Free energy of the spin-½ Ising ferromagnet in a tilted field on the honeycomb lattice at T = 3

The infinite honeycomb lattice has sites A and B in each cell (x,y). The bonds are A–B, A–B(−1,0), A–B(0,−1) and their translates, where a bare letter means cell 0. Each site has Pauli matrices X, Y, Z, and H is the sum of −ZᵢZⱼ over bonds and −Xᵢ − Zᵢ over sites. Bound f = −T ln tr e^(−H/T) per site.

Bounds are rounded outwards (lower ones down, upper ones up). Gaps and their scale Δ come from the printed numbers, and Δ is rounded up.

Cover the lattice with copies of a tile of N sites. The product of their Gibbs states gives Nf ≤ −T ln tr e^(−H_tile/T) + ⟨cut bonds⟩ (Gibbs–Bogoliubov). For a lower bound, put bonds related by H's symmetries in one class, and divide each coupling in the tile by the share of its class that the tiles keep. H is then the mean of that tiling's symmetric images, and as f is concave in H, Nf is at least the scaled tile's free energy.

The tile 1 = A, 2 = B has these levels.
on ↑↑, ↑↓, ↓↑, ↓↓, [−3, −1, −1, 0; −1, 1, 0, −1; −1, 0, 1, −1; 0, −1, −1, 1] gives −3.494, −0.110, 1, 2.604
With them unrounded, the trace is e^(1.164653) + e^(0.03664) + e^(−1/3) + e^(−0.86796) ≈ 5.3785, and the cut bonds add −0.3129, so f ≤ −2.6800. Scaling 1–2 by 3 makes the trace e^(1.75228) + e^(0.4678) + e^(−1) + e^(−1.2200) ≈ 8.027, so f ≥ −3.1243.

The tile 1 = B(0,−1), 2 = A, 3 = B, 4 = A(0,1), repeated by (1,0) and (0,2), has these levels.
−7.820, −3.691, −3.645, −2.570, −2.090, −0.713, −0.459, −0.301, 0.528, 1, 1.447, 2.488, 2.803, 3.267, 4.390, 5.365
With them unrounded, the trace is e^(2.61) + e^(1.23) + e^(1.22) + e^(0.86) + e^(0.70) + … ≈ 31.9847, and the cut bonds add −0.60337, so f ≤ −2.7497. Scaling 1–2, 2–3, 3–4 by 2 makes the trace e^(3.51) + e^(1.55) + e^(1.53) + e^(1.10) + e^(0.81) + … ≈ 55.562, so f ≥ −3.0132.

These are the bounds from the most compact tiles found, with times that leave out that search.
N | bonds kept | f ≥ | f ≤ | time
2 | 1 of 3 | −3.1243 | −2.6800 | 0.01 s
4 | 3 of 6 | −3.0132 | −2.7497 | 0.01 s
6 | 6 of 9 | −2.9505 | −2.8191 | 0.02 s
10 | 11 of 15 | −2.9425 | −2.8407 | 2 s

Now order the sites by y, then x, then letter. Give each a shield, a few earlier sites, and let h be its bonds to earlier sites plus its field. By strong subadditivity, f is at least the mean over sites of ⟨h⟩ − T[S(site and shield) − S(shield)]. Each term alone is at least −T ln λmax(R), where R is e^(−h/T) traced over the site.
A has the earlier neighbours B(−1,0), B(0,−1), and R has eigenvalues 2.226 (×3), 3.218. Its shield then grows by B(1,−1), B(2,−1).
B has the earlier neighbour A, and R has eigenvalues 2.112, 2.582. Its shield then grows by B(1,−1), B(−1,0), B(2,−1).
So −(3/2) ln(3.218 × 2.582) gives f ≥ −3.18. The Markov entropy decomposition instead minimizes that mean over density matrices that agree wherever their images under H's symmetries overlap, with shields grown to k sites. Its gap to the best tiling's f ≤ −2.8407 is given relative to Δ = 0.826, the most that the best lower bound lets f lie below −T ln 2.
k | unknown averages | f ≥ | gap/Δ | time
1 | 20 | −2.9463 | 13% | 0.09 s
2 | 38 | −2.9159 | 9.1% | 0.08 s
3 | 112 | −2.9069 | 8.0% | 0.2 s
4 | 764 | −2.9052 | 7.8% | 3 s

These are some uncertified averages in the density matrices that attain those bounds, with a dash where none of them holds the sites.
average | k = 1 | k = 2 | k = 4
⟨ZZ⟩ on A, B | 0.616 | 0.608 | 0.601
⟨X⟩ on A | 0.236 | 0.238 | 0.241
⟨Z⟩ on A | 0.654 | 0.689 | 0.711
⟨ZZ⟩ on B(−1,0), B(0,−1) | 0.943 | 0.604 | 0.526
⟨ZZ⟩ on A, B(1,−1) | – | 0.938 | 0.515

For comparison, the high-temperature series −T ln 2 − (7/4)T⁻¹ − (3/2)T⁻² − (49/24)T⁻³ is no bound. It is set beside the bounds on f here.
T | k = 3 ≥ | tiles ≤ | series
12 | −8.476 | −8.458 | −8.475
6 | −4.506 | −4.470 | −4.502
3 | −2.907 | −2.840 | −2.905
3/2 | −2.634 | −2.601 | −3.478
3/4 | −2.626 | −2.613 | −10.359